Two-sided bounds on the π ionization energies of methacrolein

Methacrolein, C₄H₆O, has the SMILES C=C(C)C=O, whose order numbers its heavy atoms. Its heavy atoms are held planar, with these (x, y, z) in Å and their images under x → −x: C1 (0, −1.06, −1.04), C2 (0, −0.06, −0.16), C3 (0, −0.22, 1.34), C4 (0, 1.33, −0.68), O5 (0, 2.32, 0.01), H on C1 (0, −2.11, −0.74), H on C1 (0, −0.87, −2.11), H on C3 (−0.88, 0.27, 1.78), H on C3 (0, −1.28, 1.63). The other hydrogens lie on the outer bisectors, with C–H = 1.09 Å. π means odd in x. Ĥ is the Coulomb Hamiltonian of 6 π electrons (32 more are frozen) in 6 orbitals: π₁² π₂² π₃² of Hartree–Fock (RHF) in cc-pVDZ, and the 3 virtual π combinations closest to the STO-3G space. Its rounded integrals define a finite-basis problem, not the continuum one. Energies are in eV, with totals counted from E(RHF) = −229.822 Eh. The Fock levels are π₁ −15.86 (38% on C3), π₂ −14.22 (47% on O5), π₃ −10.39 (45% on C1), π₄ 4.96 (33% on C1), π₅ 9.53 (34% on C2) and π₆ 17.62 (47% each on C3 and H). Percentages are uncertified weights of orbitals on atoms (all H together) and, below, of vectors in excitations i → a of the RHF determinant (only the largest are listed).

ψ is the lowest of 175 ¹A′ states (in Cs). Bound the vertical ionization energies I₁ ≤ I₂ ≤ …, counted within each symmetry, to ²A″ states of C₄H₆O⁺ in the same orbitals, with trial spaces of up to n + 1 holes and n particles (1h, 2h1p, …) and sharp floors under higher levels. Bounds are rounded outwards. Widths are taken from the printed bounds; other table entries, intermediate steps and diagnostics use unrounded values.

As exceptions, the intervals for I + ε and comparisons between bounds come from the printed numbers. In the tables, the Ritz value θ₁ is an upper bound, and so is rounded up.

A converged Temple bound fixes ψ's energy at −1.6729. Counted from there, Ritz values θ_j are upper bounds on I_j. Let W be the Gram matrix of their residuals, with W₁₁ = σ₁². Let β_m be level m + 1, rounded down after an untimed diagonalization and proved by a Cholesky factorization, so that I_(m+1) ≥ β_m. If θ_m < β_m, the eigenvalues of the m×m matrix θ_j δ_jk − W_jk/√((β_m − θ_j)(β_m − θ_k)) are lower bounds on I₁ to I_m (Lehmann; Temple for m = 1).

²A″ has 210 states, beginning with 92% π₃ hole, 76% π₂ hole, 82% π₁ hole and 51% π₃² → π₄, and β₁ = 13.64, β₂ = 15.59 and β₃ = 17.85. The bare π₃ hole has θ = 10.390 + 1.673, and 21% of its variance is from 2h1p terms; its largest part is 13% π₂² π₃ → π₄ π₅. At 3h2p, θ₁ = 10.571, θ₂ = 13.722, W₁₁ = 1.646, W₂₂ = 3.619 and |W₁₂| = 0.1751. Temple gives I₁ ≥ 10.571 − 1.646/(13.64 − 10.571) ≈ 10.03. For m = 2 the diagonal is 10.571 − 1.646/5.019 = 10.24 and 13.722 − 3.619/1.868 = 11.78, and the coupling 0.1751/√(5.019×1.868) = 0.0572, so I₁ ≥ 10.24 and I₂ ≥ 11.78.
space | size | ms | θ₁ | σ₁ | I₁ ≥ (m = 1) | I₁ ≥ (m = 2) | I₁ ≥ (m = 3) | I₂ without β₁ | I₃ without β₂
1h | 3 | 0.5 | 12.07 | 5.91 | −10.11 | – | −98.00 | [−2.54, 15.90] | [6.04, 17.53]
2h1p | 30 | 0.4 | 11.60 | 5.38 | −2.57 | −3.81 | −13.25 | [6.71, 14.43] | [8.60, 16.89]
3h2p | 105 | 0.8 | 10.58 | 1.28 | 10.03 | 10.24 | 10.34 | [12.81, 13.73] | [14.27, 15.68]
4h3p | 180 | 2 | 10.56 | 0.896 | 10.29 | 10.39 | 10.44 | [13.50, 13.66] | [14.95, 15.64]
5h4p | 207 | 2 | 10.5392 | 0.0469 | 10.5384 | 10.5387 | 10.5388 | [13.6379, 13.6426] | [15.5946, 15.5979]
At 3h2p, m = 3 is 2.3 times as tight as Temple.

The best bounds, including those from β, compare with Koopmans' theorem (ε is the Fock level, as rounded) as follows, for the distinct tabulated levels enclosed to within 2 eV:
state | largest part | I | width/I | Koopmans' −ε | I + ε
1 ²A″ | 92% π₃ hole | [10.5388, 10.5392] | 0.0038% | 10.39 | [0.1488, 0.1492]
2 ²A″ | 76% π₂ hole | [13.64, 13.6426] | 0.019% | 14.22 | [−0.5800, −0.5774]
3 ²A″ | 82% π₁ hole | [15.5946, 15.5979] | 0.021% | 15.86 | [−0.2654, −0.2621]